A wire network of nine cells at flux 1/2 per square

· 1 · 2
3 4 5 6
7 8 9 ·

Equal digits mark the unit squares of one cell, and thin wires follow the cells' outlines. With f = 1/2 flux quanta per square, bound the lowest eigenvalue λ of (−i d/ds − a)², where a is the vector potential along a wire and junctions are Kirchhoff. In a superconductor, λ sets the Little–Parks shift of Tc.

Bounds are rounded outwards (lower ones down, upper ones up). Percentages come from the printed bounds.

From the picture's lower left corner, the junctions are at A(1, 2), B(2, 2), C(3, 2), D(4, 2), E(0, 1), F(1, 1), G(2, 1), H(3, 1), I(1, 0), J(2, 0). A ring of length P whose flux is δ from an integer costs at least (2πδ/P)². Share out each wire's kinetic energy among rings:

cells enclosed | wires | P | flux | level | share | share×level ≥
1 | AB AB′ | 4 | 1/2 | π²/16 | 1/2 | 0.308
2 | CD CD′ | 4 | 1/2 | π²/16 | 1/2 | 0.308
3 | AE AF EF | 4 | 1/2 | π²/16 | 1/2 | 0.308
4 | AB AF BG FG | 4 | 1/2 | π²/16 | 1/2 | 0.308
5 | BC BG CH GH | 4 | 1/2 | π²/16 | 1/2 | 0.308
6 | CD CH DH | 4 | 1/2 | π²/16 | 1/2 | 0.308
7 | EF EI FI | 4 | 1/2 | π²/16 | 1/2 | 0.308
8 | FG FI GJ IJ | 4 | 1/2 | π²/16 | 1/2 | 0.308
9 | GH GJ HJ | 4 | 1/2 | π²/16 | 1/2 | 0.308
1, 2, 3, 4, 5, 6, 7, 8, 9 | AB′ AE BC CD′ DH EI HJ IJ | 16 | 9/2 | π²/256 | 1/2 | 0.019

No wire's shares may exceed 1 in all, and each wire collects share×level from every ring through it. The phase θ is for later.

wire | cells beside it | ℓ | θ = 2πf∫x dy | share used | cost per probability
AB | 1, 4 | 1 | 0 | 1 | 0.308 + 0.308 = 0.616
AB′ | 1 | 3 | −π | 1 | 0.308 + 0.019 = 0.327
AE | 3 | 2 | 0 | 1 | 0.308 + 0.019 = 0.327
AF | 3, 4 | 1 | −π | 1 | 0.308 + 0.308 = 0.616
BC | 5 | 1 | 0 | 1 | 0.308 + 0.019 = 0.327
BG | 4, 5 | 1 | −2π | 1 | 0.308 + 0.308 = 0.616
CD | 2, 6 | 1 | 0 | 1 | 0.308 + 0.308 = 0.616
CD′ | 2 | 3 | −π | 1 | 0.308 + 0.019 = 0.327
CH | 5, 6 | 1 | −3π | 1 | 0.308 + 0.308 = 0.616
DH | 6 | 2 | −4π | 1 | 0.308 + 0.019 = 0.327
EF | 3, 7 | 1 | 0 | 1 | 0.308 + 0.308 = 0.616
EI | 7 | 2 | 0 | 1 | 0.308 + 0.019 = 0.327
FG | 4, 8 | 1 | 0 | 1 | 0.308 + 0.308 = 0.616
FI | 7, 8 | 1 | −π | 1 | 0.308 + 0.308 = 0.616
GH | 5, 9 | 1 | 0 | 1 | 0.308 + 0.308 = 0.616
GJ | 8, 9 | 1 | −2π | 1 | 0.308 + 0.308 = 0.616
HJ | 9 | 2 | −3π | 1 | 0.308 + 0.019 = 0.327
IJ | 8 | 1 | 0 | 1 | 0.308 + 0.019 = 0.327

The cheapest wire bounds the whole, so λ ≥ 0.327, set by AB′, AE, BC, CD′, DH, EI, HJ and IJ. From above, London's trial state has constant modulus. If its phase winds (0, 0, 0, 1, 0, 1, 1, 0, 1) times around the cells, its loop currents 2πj obey Kirchhoff's equations, with lengths as resistances and winding − flux as the source:

4j₁ − j₄ = −1/2
4j₂ − j₆ = −1/2
4j₃ − j₄ − j₇ = −1/2
−j₁ − j₃ + 4j₄ − j₅ − j₈ = 1 − 1/2
−j₄ + 4j₅ − j₆ − j₉ = −1/2
−j₂ − j₅ + 4j₆ = 1 − 1/2
−j₃ + 4j₇ − j₈ = 1 − 1/2
−j₄ − j₇ + 4j₈ − j₉ = −1/2
−j₅ − j₈ + 4j₉ = 1 − 1/2

Thus j ≈ (−0.11621, −0.10494, −0.09552, 0.03516, −0.07413, 0.08023, 0.08274, −0.07350, 0.08809), and Σj×(right side) ≈ 0.3753. Times 4π², over the total length 26, this gives λ ≤ 0.5699. The windings (0, 1, 1, 0, 1, 0, 0, 1, 0) give the next-lowest value, 0.6302.

Solving on each wire gives an exact count. The levels below k² number Σ⌊kℓ/π⌋ plus the negative pivots of the Hermitian matrix with diagonal Σ cot kℓ and off-diagonals −Σexp(iθ)/sin kℓ.

Here every kℓ is below π, so only the pivots count.

k | pivots, A to J | count
0.6822 | 2.16, 3.08, 2.36, 0.835, 1.14, 3.14, 3.10, 0.750, 1.46, 0.0014 | 0
0.6823 | 2.16, 3.08, 2.36, 0.834, 1.14, 3.14, 3.10, 0.748, 1.46, −0.0015 | 1

The count gives 0.46539 ≤ λ ≤ 0.46554. The rings reach 70% of that upper bound, and London's exceeds it by 22%.

The three methods at this and other fields:

flux f | rings' bound, best shares | λ | London's bound | windings
1/20 | 0.0126 | 0.0217 to 0.0218 | 0.0220 | (0, 0, 0, 0, 0, 0, 0, 0, 0)
1/10 | 0.0448 | 0.0852 to 0.0853 | 0.0877 | (0, 0, 0, 0, 0, 0, 0, 0, 0)
1/5 | 0.116 | 0.235 to 0.236 | 0.330 | (0, 0, 0, 1, 0, 0, 0, 0, 0)
3/10 | 0.175 | 0.379 to 0.380 | 0.489 | (0, 0, 0, 1, 0, 0, 0, 0, 0)
2/5 | 0.209 | 0.466 to 0.467 | 0.593 | (0, 0, 0, 1, 0, 1, 1, 0, 0)
1/2 | 0.327 | 0.46539 to 0.46554 | 0.570 | (0, 0, 0, 1, 0, 1, 1, 0, 1)